18 + 8 + 1 unequal charges on the sphere S² with the logarithmic repulsion −ln r

27 classical particles lie on the unit sphere in ℝ³: 18 of kind A with charge q = 1, 8 of kind B with charge q = 2 and 1 of kind C with charge q = 6. A pair at chord distance r has the energy qq′ times −ln r. Enclose the lowest total energy E₀.

Bounds are rounded outwards (lower ones down, upper ones up). Unless stated otherwise, gaps come from the printed bounds, and shares of the gap are rounded so that they add up.

With t = x·y = 1 − r²/2, two unit charges have f(t) = −½ ln(2 − 2t). The zonal polynomials of S² are P₁ = t, P₂ = (3t² − 1)/2, P₃ = (5t³ − 3t)/2, P₄ = (35t⁴ − 30t² + 3)/8, … By the addition theorem, Σ_ij z_i z_j P_k(t_ij) ≥ 0 for any weights z.

First take z = q. Then any h = Σ c_k P_k ≤ f with c₁, c₂, … ≥ 0 gives E₀ ≥ [1600c₀ − 86h(1)]/2, as Σq = 40 and Σq² = 86. That is the Delsarte–Yudin problem for M = 800/43 ≈ 18.605 equal particles. If their low multipoles vanished, a particle's partners would have Σ t^j = M⟨t^j⟩ − 1, with the uniform average ⟨t^j⟩, that is −1, 5.2016, −1, 2.7209, −1, 1.6578, … The best h of degree m touches f at the nodes t of their Gauss or Radau rule, with weights w, and proves 43 Σ w f. The table uses the unrounded t and w.
m | t (w) | f(t) | lower bound
1 | −0.057 (17.6) | −0.3742 | −283.3
2 | −1 (4.35), 0.253 (13.25) | −0.6931, −0.2007 | −244.2
3 | −0.609 (8.61), 0.472 (8.99) | −0.5844, −0.02701 | −226.9
4 | −1 (1.87), −0.355 (8.71), 0.564 (7.02) | −0.6931, −0.4983, 0.06863 | −221.75
5 | −0.806 (4.47), −0.125 (7.43), 0.619 (5.71) | −0.6421, −0.4056, 0.1355 | −219.69
6 | −1 (0.84), −0.681 (4.78), −0.042 (6.65), 0.632 (5.34) | −0.6931, −0.6062, −0.3672, 0.1538 | −219.34

A single h touches f at the same t for all pairs, whatever their charges. Instead give pairs of the kinds a and b their own h_ab = c_ab + Σ G_k[a, b] P_k ≤ f. If the matrices G_k are positive semidefinite, each multipole term T_k = ½ Σ_ij q_i q_j G_k[a_i, a_j] P_k(t_ij) is nonnegative, and E is a constant plus Σ_pairs qq′(f − h_ab) + Σ T_k. A certificate of degree 3, checked in interval arithmetic, is
h_AA = −0.2455 + 0.642 P₁ + 0.249 P₂ + 0.107 P₃
h_AB = −0.246 + 0.63 P₁ + 0.236 P₂ + 0.091 P₃
h_AC = −0.2571 + 0.583 P₁ + 0.186 P₂ + 0.049 P₃
h_BB = −0.2475 + 0.62 P₁ + 0.225 P₂ + 0.079 P₃
h_BC = −0.2605 + 0.573 P₁ + 0.176 P₂ + 0.042 P₃
The lone C has no pair of its own, and G_k[C, C] = 0.53, 0.14, 0.023. The G_k pass an exact positivity test, with determinants 1.4×10⁻⁷, 3.3×10⁻⁷, 8.5×10⁻⁸. The constant is qq′c_ab for each pair, less ½q² Σ_k G_k[a, a] for each particle:
E₀ ≥ 153 × (−0.2455) + 288 × (−0.246) + 108 × (−0.2571) + 112 × (−0.2475) + 96 × (−0.2605) − 9 × 0.998 − 16 × 0.924 − 18 × 0.693 = −225.1443.

Semidefinite programs give the best certificates. The middle columns are the dual optimum's nearest shell with at least 0.05 partners, as t (partners), and are uncertified.
degree | A around A | A around B | A around C | B around B | B around C | lower bound | seconds
1 | 0.005 (17) | −0.022 (18) | −0.142 (18) | −0.048 (7) | −0.172 (8) | −282.6 | 0.08
2 | 0.335 (13.37) | 0.299 (13.76) | 0.123 (10.89) | 0.263 (4.75) | 0.079 (7.58) | −242.9 | 0.1
3 | 0.572 (9.61) | 0.526 (8.15) | 0.281 (9.64) | 0.477 (4.19) | 0.225 (4.63) | −225.0 | 0.2
6 | 0.784 (5.13) | 0.712 (3.57) | 0.435 (6.13) | 0.637 (2.89) | 0.341 (3.53) | −214.764 | 0.4
9 | 0.826 (2.89) | 0.738 (4.5) | 0.478 (6.25) | 0.633 (1.88) | 0.346 (2.57) | −213.990 | 0.6
15 | 0.825 (2.9) | 0.744 (4.02) | 0.479 (7.44) | 0.651 (2.07) | 0.361 (1.39) | −213.9256 | 1.1
24 | 0.825 (2.71) | 0.744 (4.3) | 0.479 (7.84) | 0.651 (1.89) | 0.361 (1.09) | −213.9247 | 2.3

The best of 800 numerical descents (point group C1) has its nearest pairs in these ranges (up to four in a row).
pairs | t (partners) | energy of all such pairs
A around A | 0.85 to 0.78 (2.78), 0.57 to 0.27 (3.33), 0.18 to 0.08 (1.56), 0.01 to −1 (9.33) | −38.1470
A around B | 0.77 to 0.7 (4), 0.42 to 0.26 (3.25), 0.16 to 0.13 (0.5), 0.05 to −0.98 (10.25) | −76.5750
A around C | 0.5 to 0.46 (9), 0.09 (1), 0.01 to 0.004 (3), −0.1 (1) | −25.7315
B around B | 0.69 to 0.63 (2.25), 0.2 to 0.11 (2.25), −0.09 (0.25), −0.15 to −0.16 (0.5) | −23.7257
B around C | −0.12 to −0.17 (4), −0.63 to −0.66 (3), −1 (1) | −49.6901
So −213.9247 ≤ E₀ ≤ −213.8693. Relative to the correlation energy (the 67.66 saved over random positions), the gap is 8.1% with a single h of degree 6, and with matrices 102% at degree 1, 43% at 2, 16% at 3, 1.3% at 6, 0.18% at 9, 0.083% at 15 and 0.082% at 24.

From unrounded values, the last gap comes from f − h on AA pairs (18%), f − h on AB pairs (11%), T₅ (10%), f − h on BB pairs (8%) and other terms, each no larger (53% in all). In the degree-24 certificate, the top eigenvectors of G₁, G₂, …, times the charges, weight a C 5.23, 3.86, 2.16, 0.49, −0.8, −1.43, −1.29 times as much as an A, against the charge ratio 6.